Local energies for the Bose–Hubbard model on a star with four arms

The bonds ⟨ij⟩ are 1–2, 1–3, 1–4, 1–5. N bosons have H = −Σ t(bᵢ†bⱼ + bⱼ†bᵢ) + Σ U nᵢ(nᵢ − 1)/2. Enclose the lowest eigenvalue E₀ for
  (a) N = 3; t = 1; U = 20
  (b) N = 3; t = 3; U = 8

Bounds are rounded outwards (lower ones down, upper ones up). Percentages come from the rounded numbers as printed.

(a) Use the symmetric wavefunction ψ of the N positions, labelled by the sites' occupations. A hop from a site with n bosons then carries a factor n. No off-diagonal element is positive, so by Perron–Frobenius some ground state is nonnegative and has every symmetry. Up to the site permutations (2 3 4 5) and (2 3), the amplitudes (with their weights) are ψ₁ on 30000 (1), ψ₂ on 21000 (12), ψ₃ on 12000 (12), ψ₄ on 11100 (36), ψ₅ on 03000 (4), ψ₆ on 02100 (36), ψ₇ on 01110 (24). The weight w counts the configurations that share an amplitude, times N!/Π nᵢ!. H is symmetric for the squared norm Σ wψ², and ⟨H⟩ = Σ wψ(Hψ)/Σ wψ². On the amplitudes, H acts as
  (Hψ)₁ = 60ψ₁ − 12ψ₂
  (Hψ)₂ = −ψ₁ + 20ψ₂ − 2ψ₃ − 6ψ₄
  (Hψ)₃ = −2ψ₂ + 20ψ₃ − ψ₅ − 3ψ₆
  (Hψ)₄ = −2ψ₂ − 2ψ₆ − 2ψ₇
  (Hψ)₅ = −3ψ₃ + 60ψ₅
  (Hψ)₆ = −ψ₃ − 2ψ₄ + 20ψ₆
  (Hψ)₇ = −3ψ₄
The row sums are 48, 11, 14, −6, 57, 17, −3, so E₀ ≥ −6 (Gershgorin).

For any positive ψ, the lowest level is a weighted average of the entry-by-entry ratios Hψ/ψ, as the overlap of ψ with that nonnegative ground state shows. So the least ratio is a lower bound (Barta), while ⟨H⟩ is an upper bound. ψ = (1, 2, 1, 6, 1, 1, 6) gives Hψ = (36, 1, 12, −18, 57, 7, −18), with ratios 36, 0.5, 12, −3, 57, 7, −3. The least gives E₀ ≥ −3, and ⟨H⟩ = (36 + 24 + 144 − 3888 + 228 + 252 − 2592)/(1 + 48 + 12 + 1296 + 4 + 36 + 864) = −828/323 ≤ −2.5634.

ψ = (1, 5, 1, 18, 1, 2, 19) gives Hψ = (0, −11, 3, −52, 57, 3, −54), with ratios of about 0, −2.2, 3, −2.89, 57, 1.5, −2.84. The least gives E₀ ≥ −26/9 ≥ −2.8889, and ⟨H⟩ = (−660 + 36 − 33696 + 228 + 216 − 24624)/(1 + 300 + 12 + 11664 + 4 + 144 + 8664) ≤ −2.8139.

ψ = (3, 15, 3, 55, 1, 5, 58) gives Hψ = (0, −39, 14, −156, 51, −13, −165), with ratios of about 0, −2.6, 4.67, −2.84, 51, −2.6, −2.84. The least gives E₀ ≥ −165/58 ≥ −2.8449, and ⟨H⟩ = (−7020 + 504 − 308880 + 204 − 2340 − 229680)/(9 + 2700 + 108 + 108900 + 4 + 900 + 80736) ≤ −2.8300.

Hence −2.8449 ≤ E₀ ≤ −2.8300, a gap of 0.53% of the trial energy's depth below the best unsymmetrized configuration (at 0). Numerically (uncertified) E₀ ≈ −2.8327, so the lower bound has 82% of the slack.

(b) Now
  (Hψ)₁ = 24ψ₁ − 36ψ₂
  (Hψ)₂ = −3ψ₁ + 8ψ₂ − 6ψ₃ − 18ψ₄
  (Hψ)₃ = −6ψ₂ + 8ψ₃ − 3ψ₅ − 9ψ₆
  (Hψ)₄ = −6ψ₂ − 6ψ₆ − 6ψ₇
  (Hψ)₅ = −9ψ₃ + 24ψ₅
  (Hψ)₆ = −3ψ₃ − 6ψ₄ + 8ψ₆
  (Hψ)₇ = −9ψ₄
The row sums are −12, −19, −10, −18, 15, −1, −9, so E₀ ≥ −19.

ψ = (6, 6, 3, 5, 1, 2, 4) gives Hψ = (−72, −78, −33, −72, −3, −23, −45), with ratios −12, −13, −11, −14.4, −3, −11.5, −11.25. The least gives E₀ ≥ −72/5 = −14.4, and ⟨H⟩ = (−432 − 5616 − 1188 − 12960 − 12 − 1656 − 4320)/(36 + 432 + 108 + 900 + 4 + 144 + 384) = −3273/251 ≤ −13.0398.

ψ = (16, 16, 7, 14, 2, 5, 10) gives Hψ = (−192, −214, −91, −186, −15, −65, −126), with ratios of about −12, −13.375, −13, −13.29, −7.5, −13, −12.6. The least gives E₀ ≥ −107/8 = −13.375, and ⟨H⟩ = (−3072 − 41088 − 7644 − 93744 − 120 − 11700 − 30240)/(256 + 3072 + 588 + 7056 + 16 + 900 + 2400) ≤ −13.1304.

ψ = (86, 88, 38, 76, 10, 27, 52) gives Hψ = (−1104, −1150, −497, −1002, −102, −354, −684), with ratios of about −12.84, −13.07, −13.08, −13.18, −10.2, −13.11, −13.15. The least gives E₀ ≥ −501/38 ≥ −13.1843, and ⟨H⟩ = (−94944 − 1214400 − 226632 − 2741472 − 4080 − 344088 − 853632)/(7396 + 92928 + 17328 + 207936 + 400 + 26244 + 64896) ≤ −13.1356.

Hence −13.1843 ≤ E₀ ≤ −13.1356, a gap of 0.37% of the trial energy's depth below the best unsymmetrized configuration (at 0). Numerically E₀ ≈ −13.1361, so the lower bound has 99% of the slack.